What does it cost to align the spins of Xe¹²⁺?

Xe¹²⁺ (molybdenum-like xenon) has 42 electrons and a fixed nucleus, with H = Σᵢ(−½∇ᵢ² − 54/rᵢ) + W (continuum, nonrelativistic, atomic units), where W sums 1/rᵢⱼ over 861 pairs. Bound the lowest energy E(S) at total spin S = 0, 3, 6, 9, 13, 16, 20 and 21, and compare it with the ground state's, E₀.

Bounds, including those on the percentage cost of full polarization, are rounded outwards (lower ones down, upper ones up). Gaps and percentages come from the printed numbers.

The Hartree–Fock determinant [Kr] 4d⁶ ⁵D gives E₀ ≤ −7185. A multiplet of spin S or more has a component with 21 + S electrons up and 21 − S down, which fill levels separately. Without W, shell n holds n² of each at −1458/n²:

S | up, by shell | down, by shell | Σ 1/(2n²) | E(S) ≥
0 | 1 + 4 + 9 + 7 | 1 + 4 + 9 + 7 | 55/16 | −10024
3 | 1 + 4 + 9 + 10 | 1 + 4 + 9 + 4 | 55/16 | −10024
6 | 1 + 4 + 9 + 13 | 1 + 4 + 9 + 1 | 55/16 | −10024
9 | 1 + 4 + 9 + 16 | 1 + 4 + 7 | 61/18 | −9882
13 | 1 + 4 + 9 + 16 + 4 | 1 + 4 + 3 | 487/150 | −9468
16 | 1 + 4 + 9 + 16 + 7 | 1 + 4 | 157/50 | −9157
20 | 1 + 4 + 9 + 16 + 11 | 1 | 68/25 | −7932
21 | 1 + 4 + 9 + 16 + 12 | 0 | 56/25 | −6532

This already excludes S = 21 for the ground state. Smearing the 42 electrons to Gaussians of width s lowers their repulsion, and their difference from a screening charge (charges q shaped like exp(−r²/a²)) has a positive Coulomb energy. Dropping that square gives Onsager's inequality W ≥ Σᵢu(rᵢ) − D, with u(r) = maxₛ[Σq erf(r/√(a² + s²))/r − 1/(√(2π)s)] and D = ΣΣqq′/√(π(a² + a′²)). That leaves independent electrons, whose lowest levels we add up. In −½∇² − 54/r + u with no condition on the spin, (q, a) = (1.8, 0.028), (6, 0.081), (16.7, 0.22), (17.4, 0.62) gives D ≤ 2445.18 and, per electron, the lower bounds 1s² −1235.40, 2s² −198.05, 2p⁶ −188.00, 3s² −48.69, 3p⁶ −44.27, 3d¹⁰ −35.83, 4s² −15.90, 4p⁶ −14.22, 4d⁶ −11.21, so E₀ ≥ −4900.58 − 2445.18 ≥ −7346.

Refitting the screening for each S, and taking a determinant of that spin, brackets each excitation energy:

S | determinant | E(S) ≤ | E(S) ≥ | E(S) − E₀
0 | [Kr] 4d⁶ | −7184 | −7346 | 0 to 162
3 | [Kr] 4d⁵ 4f | −7181 | −7343 | 0 to 165
6 | [Ar] 3d¹⁰ 4s² 4p³ 4d⁵ 4f⁴ | −7164 | −7323 | 0 to 182
9 | [Ar] 3d⁸ 4s 4p³ 4d⁵ 4f⁷ | −7102 | −7255 | 0 to 244
13 | [Ne] 3s² 3p⁵ 3d⁵ 4s 4p³ 4d⁵ 4f⁷ 5s 5p³ | −6969 | −7111 | 74 to 377
16 | [Ne] 3s 3p³ 3d⁵ 4s 4p³ 4d⁵ 4f⁷ 5s 5p³ 5d³ | −6834 | −6964 | 221 to 512
20 | 1s² 2s 2p³ 3s 3p³ 3d⁵ 4s 4p³ 4d⁵ 4f⁷ 5s 5p³ 5d⁵ 5f² | −6011 | −6108 | 1077 to 1335
21 | 1s 2s 2p³ 3s 3p³ 3d⁵ 4s 4p³ 4d⁵ 4f⁷ 5s 5p³ 5d⁵ 5f³ | −4735 | −4812 | 2373 to 2611

Here are the certificates for four of these rows. For S = 9, (q, a) = (1.8, 0.028), (6.4, 0.083), (15.4, 0.23), (18.2, 0.63) and D ≤ 2339.40 (the unrounded sum of self-energies near 46.2, 197, 411, 210 and cross terms near 148, 135, 58.6, 455, 207, 472). For S = 13, (q, a) = (2, 0.029), (7.3, 0.09), (13.9, 0.26), (18.4, 0.71) and D ≤ 2140.12 (the unrounded sum of self-energies near 55.0, 236, 296, 190 and cross terms near 174, 120, 58.4, 416, 212, 382). For S = 20, (q, a) = (2.5, 0.034), (6.9, 0.13), (17.5, 0.39), (15.1, 1) and D ≤ 1663.02 (the unrounded sum of self-energies near 73.3, 146, 313, 91.0 and cross terms near 145, 126, 42.6, 331, 117, 278). For S = 21, (q, a) = (2, 0.047), (6.8, 0.14), (16.5, 0.38), (16.5, 0.95) and D ≤ 1550.90 (the unrounded sum of self-energies near 34.0, 132, 286, 114 and cross terms near 104, 97.2, 39.1, 313, 132, 300). Lower bounds on the filled levels:

subshell | S = 9 | S = 13 | S = 20 | S = 21
1s | 1↑ 1↓ −1240.94 | 1↑ 1↓ −1249.69 | 1↑ 1↓ −1290.78 | 1↑ −1313.26
2s | 1↑ 1↓ −202.64 | 1↑ 1↓ −210.84 | 1↑ −236.65 | 1↑ −244.16
2p | 3↑ 3↓ −192.79 | 3↑ 3↓ −201.20 | 3↑ −229.83 | 3↑ −238.97
3s | 1↑ 1↓ −51.08 | 1↑ 1↓ −56.32 | 1↑ −68.21 | 1↑ −70.72
3p | 3↑ 3↓ −46.78 | 3↑ 2↓ −52.22 | 3↑ −64.95 | 3↑ −67.80
3d | 5↑ 3↓ −38.69 | 5↑ −44.71 | 5↑ −59.05 | 5↑ −61.99
4s | 1↑ −16.67 | 1↑ −18.84 | 1↑ −23.44 | 1↑ −24.34
4p | 3↑ −14.98 | 3↑ −17.14 | 3↑ −21.88 | 3↑ −22.85
4d | 5↑ −11.95 | 5↑ −14.10 | 5↑ −18.99 | 5↑ −19.93
4f | 7↑ −8.24 | 7↑ −10.31 | 7↑ −15.01 | 7↑ −15.82
5s | empty | 1↑ −8.37 | 1↑ −9.85 | 1↑ −10.17
5p | empty | 3↑ −7.69 | 3↑ −9.15 | 3↑ −9.48
5d | empty | empty | 5↑ −7.88 | 5↑ −8.18
5f | empty | empty | 2↑ −6.24 | 3↑ −6.47

So E(9) ≥ −4915.30 − 2339.40 ≥ −7255, E(13) ≥ −4969.92 − 2140.12 ≥ −7111, E(20) ≥ −4444.29 − 1663.02 ≥ −6108 and E(21) ≥ −3260.60 − 1550.90 ≥ −4812. As −7111 > −7185, every ground state of Xe¹²⁺ has S ≤ 12. S = 9 is not excluded: its determinant is 83 above the best one, but its gap is 153. Between neighbouring rows the bounds prove E(13) < E(16), E(16) < E(20) and E(20) < E(21).

Each gap, split by evaluating the steps in the determinant, against its exchange energy X (uncertified):

S | gap | smearing loss | dropped square | the rest | X | gap/X
0 | 162 | 70 | 89 | 3 | 171 | 0.95
3 | 162 | 70 | 89 | 3 | 172 | 0.94
6 | 159 | 69 | 88 | 2 | 172 | 0.92
9 | 153 | 66 | 85 | 2 | 170 | 0.90
13 | 142 | 60 | 79 | 3 | 165 | 0.86
16 | 130 | 55 | 73 | 2 | 163 | 0.80
20 | 97 | 40 | 55 | 2 | 149 | 0.65
21 | 77 | 28 | 47 | 2 | 136 | 0.57

From S = 0 to 21 the antiparallel pairs, which no Fermi hole keeps apart, go from 441 to 0, and the smearing loss from 41% to 21% of X. Full polarization costs between 33.0% and 35.6% of the total binding energy.